Bazley's bounds for two particles on a 3-sphere, with van der Waals repulsion

Two spin-½ fermions on the surface of a 3-sphere in ℝ⁴ have H = −½(∇₁² + ∇₂²) + V, with V = 3/r⁶ along the chord r, for unit radius. E is the lowest level of symmetry ¹S, whose states are functions of r alone.

Bounds are rounded outwards (lower ones down, upper ones up). Gaps come from the printed numbers.

Write the state as f(r) times the free state with orbital momenta 0 and 0. On f, H = K + V, and means ⟨…⟩ have the weight r²(4 − r²)^(1/2) on [0, 2]. Here Krᵏ = ¼k(k + 4) rᵏ − k(k + 1) rᵏ⁻², so Kr² = −6 + 3r². ⟨Krᵏ⟩ = 0 gives ⟨r²⟩ = 2, ⟨r⁴⟩ = 5, ⟨r⁶⟩ = 14, ⟨r⁸⟩ = 42 and ⟨r¹⁰⟩ = 132.

K has eigenfunctions f₀ = 1 and f₁ = 1 − (1/2)r², at 0 and 3, and ⟨f₁²⟩ = ⟨1 − r² + (1/4)r⁴⟩ = 1 − 2 + 5/4 = 1/4. If P projects on the first n, Schwarz's inequality gives Bazley's V ≥ P(PV⁻¹P)⁻¹P. K plus this smaller operator is an n × n matrix with all other levels untouched, so its levels are lower bounds. V⁻¹ = r⁶/3 needs
⟨f₀|r⁶|f₀⟩ = ⟨r⁶⟩ = 14
⟨f₀|r⁶|f₁⟩ = ⟨r⁶ − (1/2)r⁸⟩ = 14 − 21 = −7
⟨f₁|r⁶|f₁⟩ = ⟨r⁶ − r⁸ + (1/4)r¹⁰⟩ = 14 − 42 + 33 = 5.
Normalized, V⁻¹ ≈ [[4.667, −4.667], [−4.667, 6.667]], which is inverted before rounding.
n = 1 gives the level 3/14 ≈ 0.214 < 3, so E ≥ 0.214.
For n = 2, inverting and adding K gives [[0.7143, 0.5000], [0.5000, 3.5000]], with lowest eigenvalue 2.10715 − √(1.39285² + 0.5000²) ≈ 0.627 < 8, so E ≥ 0.627.

Against the weight's r², ⟨r⁻⁶⟩ diverges, so first-order theory gives no upper bound. Here are the bounds on E, with gaps relative to V's shift of this level, about 0.951.
n | lower | below the final upper bound
1 | 0.214 | 78%
2 | 0.627 | 34%
4 | 0.935 | 1.7%
8 | 0.9476 | 0.37%
16 | 0.951077 | 0.0042%
32 | 0.95111682 | 1.6×10⁻⁵%
Inner projections and Rayleigh–Ritz on 24 powers of r, odd ones included and the trial ones starting at r² (0.25 s), give 0.95111682 ≤ E ≤ 0.95111697.